Levels of the log-cosh potential, bounded by its classical partition function

In the continuum in three dimensions, H = −∇² + V(r) (ħ = 1, mass ½), with V(r) = 20 ln(cosh(r)). Bound the lowest level E for ℓ = 0, 1, 2, 4, 5, 8 and 10, from integrals of the Boltzmann factor e^(−tV). Errors, in brackets, are relative to the kinetic energy.

Bounds are rounded outwards (lower ones down, upper ones up). Errors come from the printed numbers, unless stated otherwise.

Dividing out r^ℓ makes each of these levels a ground state in D = 3 + 2ℓ dimensions. There the classical partition function is Z = cJ/t^(D/2), with J = ∫r^(D−1) e^(−tV) dr and c = 2^(1−D)/Γ(D/2). Golden–Thompson gives e^(−tE) ≤ Z for every t (Symanzik's bound). One can instead bound the kinetic energy by the density's entropy (log-Sobolev), and then use Gibbs' variational principle. That raises the bound to E ≥ (D ln(e/2) − ln Z)/t, which is exact for an oscillator. For comparison, Hardy's inequality gives E ≥ min[V + 0.25(D − 2)²/r²]. From above, ψ = e^(−tV/2) has the energy ⟨V⟩ + 0.25t²⟨V′²⟩, where V′ = 20 sinh(r)/cosh(r). Integrals are enclosed in interval arithmetic, and errors are measured from the middle of a validated node count's interval.

For ℓ = 0, D = 3, c = 1/(2√π) and 8.9398 < E < 8.9399, with a kinetic energy near 4.23.
- Hardy's inequality gives the minimum of V + 0.25/r², at r ≈ 0.40, so E ≥ 3.12 (138%).
- Symanzik, at t = 0.47: J ≈ 0.04974 and ln Z ≈ −3.134, so E ≥ 6.66 (54%).
- Log-Sobolev, at t = 0.36: J ≈ 0.077336, so tE is at least about 0.9206 + 2.2926, and E ≥ 8.925 (0.35%). Numerically, Gibbs' step causes 76% of the unrounded error.
- The trial state, at t = 0.36: ⟨V⟩ ≈ 4.6575 and ⟨V′²⟩ ≈ 133.501, so E ≤ 8.983 (1.0%).

The log-Sobolev bound in the other sectors:
ℓ | c | t | J | ln Z | lower
1 | 1/(12√π) | 0.37 | 0.037824 | −3.8465 | 14.542 (0.42%)
2 | 1/(120√π) | 0.39 | 0.028529 | −5.6211 | 19.920 (0.48%)
4 | 1/(30240√π) | 0.42 | 0.043814 | −9.2458 | 30.050 (0.55%)
5 | 1/(665280√π) | 0.43 | 0.082251 | −10.9925 | 34.840 (0.56%)
8 | 1/(17643225600√π) | 0.47 | 1.129 | −16.872 | 48.30 (0.56%)
10 | 1/(28158588057600√π) | 0.5 | 10.01 | −21.266 | 56.64 (0.55%)

The other two lower bounds, the trial state's upper bound, and the true level with its uncertified kinetic energy:
ℓ | Hardy | Symanzik | trial state | E between | ⟨T⟩
1 | 9.12 (81%) | 10.92 (54%) | 14.658 (1.3%) | 14.5702 and 14.5703 | 6.75
2 | 14.84 (56%) | 15.03 (54%) | 20.10 (1.5%) | 19.9636 and 19.9637 | 9.08
4 | 25.5 (35%) | 22.8 (55%) | 30.36 (1.8%) | 30.1219 and 30.1220 | 13.2
5 | 30.5 (29%) | 26.6 (55%) | 35.20 (1.8%) | 34.9243 and 34.9244 | 15.1
8 | 44.5 (19%) | 37.2 (56%) | 48.78 (1.8%) | 48.412 and 48.413 | 20.2
10 | 53.1 (16%) | 43.9 (56%) | 57.17 (1.7%) | 56.767 and 56.768 | 23.1

Hardy beats Symanzik for ℓ = 4, 5, 8 and 10, but never beats log-Sobolev here.